Weighted Anderson clusters for a spin-(½, 1, 1, 3/2) Heisenberg strip with four sites, one triangle, one square and one pendant spin per cell

Each cell n ∈ ℤ has spins aₙ, bₙ, cₙ and dₙ of lengths ½, 1, 1 and 3/2 (ħ = 1), and

H = Σₙ [aₙ·bₙ + aₙ·cₙ + bₙ·cₙ + aₙ·aₙ₊₁ + bₙ·bₙ₊₁ + cₙ·dₙ].

Bound the ground-state energy per cell, e, by sharing each coupling among its copies in a finite cluster, equally and then optimally.

Gaps come from the printed, rounded bounds.

If the translates of K add up to H, then e is at least K's lowest level. All bounds are verified and rounded outwards. On the consecutive sites a₁, b₁, c₁, d₁, a₂, b₂ (written a₁…b₂), equal shares give

K = (1/2) (a₁·b₁ + a₂·b₂) + a₁·c₁ + b₁·c₁ + a₁·a₂ + b₁·b₂ + c₁·d₁.

The lowest sectors of K begin at −6.0422 for total spin ½ (17 multiplets), −5.583 for 3/2 (25), −4.462 for 5/2 (22) and −2.585 for 7/2 (13). So e ≥ −6.043.

On a₁…c₂, equal shares give

K = (1/2) (a₁·b₁ + a₂·b₂ + a₁·c₁ + a₂·c₂ + b₁·c₁ + b₂·c₂) + a₁·a₂ + b₁·b₂ + c₁·d₁.

The lowest sectors of K begin at −5.755 for total spin ½ (42 multiplets), −5.9882 for 3/2 (64), −4.964 for 5/2 (60) and −3.288 for 7/2 (40). So e ≥ −5.989.

The lowest multiplet has ⟨a₁·c₁⟩ = −0.137 and ⟨a₂·c₂⟩ = −0.151; ⟨b₁·c₁⟩ = −0.68 and ⟨b₂·c₂⟩ = −1.05. To first order, moving part of a positive coupling to a copy with a higher mean raises the level. Optimizing and rounding gives

K = 0.75 a₁·b₁ + 0.25 a₂·b₂ + 0.75 a₁·c₁ + 0.25 a₂·c₂ + 0.75 b₁·c₁ + 0.25 b₂·c₂ + a₁·a₂ + b₁·b₂ + c₁·d₁.

The lowest sectors of K begin at −5.777 for total spin ½, −5.945 for 3/2, −5.060 for 5/2 and −3.768 for 7/2. So e ≥ −5.945. This cluster's −5.944 in the table below uses the shares before rounding.

Matrix-product states of bond dimension χ give e ≤ −4.671 (χ = 2), −4.967 (χ = 4), −5.177 (χ = 8), −5.234 (χ = 16), −5.244 (χ = 32) and −5.247 (χ = 48). For 8 of the 9 clusters tried, picked by their results, the table has the lower bound with equal shares, that level's total spin, and the bound with optimized shares. A gap is the distance to −5.247 as a fraction of |e| ≈ 5.247.

cluster | spins | states | equal shares | total spin | gap | optimized | gap | time
a₁…b₂ | 6 | 432 | −6.043 | ½ | 15% | −6.043 | 15% | 0.04 s
a₁…c₂ | 7 | 1296 | −5.989 | 3/2 | 14% | −5.944 | 13% | 0.07 s
a₁…d₂ | 8 | 5184 | −5.944 | 0 | 13% | −5.944 | 13% | 0.05 s
b₁…a₃ | 8 | 5184 | −6.057 | 0 | 15% | −5.984 | 14% | 0.09 s
c₁…b₃ | 8 | 5184 | −6.173 | degenerate | 18% | −6.043 | 15% | 0.07 s
d₁…c₃ | 8 | 5184 | −5.989 | degenerate | 14% | −5.944 | 13% | 0.1 s
a₁…a₃ | 9 | 10368 | −5.736 | ½ | 9.3% | −5.733 | 9.3% | 0.2 s
b₁…b₃ | 9 | 15552 | −5.819 | 1 | 11% | −5.699 | 8.6% | 0.3 s

So −5.699 ≤ e ≤ −5.247. The lower bound comes from the row b₁…b₃, whose shares are listed below. On a₁…c₂ optimizing gains 0.045. With the rest kept equal, reweighting aₙ·bₙ alone recovers 0.2% of the unrounded gain; aₙ·cₙ alone, 0.2%; bₙ·cₙ alone, 68% (separate gains need not add up).

On b₁…b₃, the rounded shares below, listed from left to right, prove e ≥ −5.699. At the optimum, some state of the lowest level gives all copies of a term one mean. The means are uncertified.

term | copies' means at equal shares | new shares | common mean at the optimum | trial state
aₙ·bₙ | −0.20, −0.52 | 0.78, 0.22 | −0.214 | −0.480
aₙ·cₙ | −0.45 | 1 | −0.155 | 0.057
bₙ·cₙ | −1.24, −0.58 | 0.16, 0.84 | −0.984 | −0.890
aₙ·aₙ₊₁ | −0.49 | 1 | −0.675 | −0.384
bₙ·bₙ₊₁ | −1.32, −1.43 | 0.55, 0.45 | −1.371 | −1.197
cₙ·dₙ | −2.19, −2.28 | 0.19, 0.81 | −2.299 | −2.353

With coupling J on cₙ·dₙ, the cluster a₁…c₂ has these rounded best shares. The upper bounds use χ ≤ 16.

J | equal-share bound | shares of aₙ·bₙ | aₙ·cₙ | bₙ·cₙ | e ≥ | e ≤
0.25 | −4.273 | 0.6, 0.4 | 0.6, 0.4 | 0.6, 0.4 | −4.266 | −3.592
0.5 | −4.814 | 0.65, 0.35 | 0.65, 0.35 | 0.65, 0.35 | −4.794 | −4.087
1.5 | −7.203 | 0.5, 0.5 | 0.75, 0.25 | 0.75, 0.25 | −7.138 | −6.427
2 | −8.432 | 0.5, 0.5 | 0.75, 0.25 | 0.75, 0.25 | −8.352 | −7.639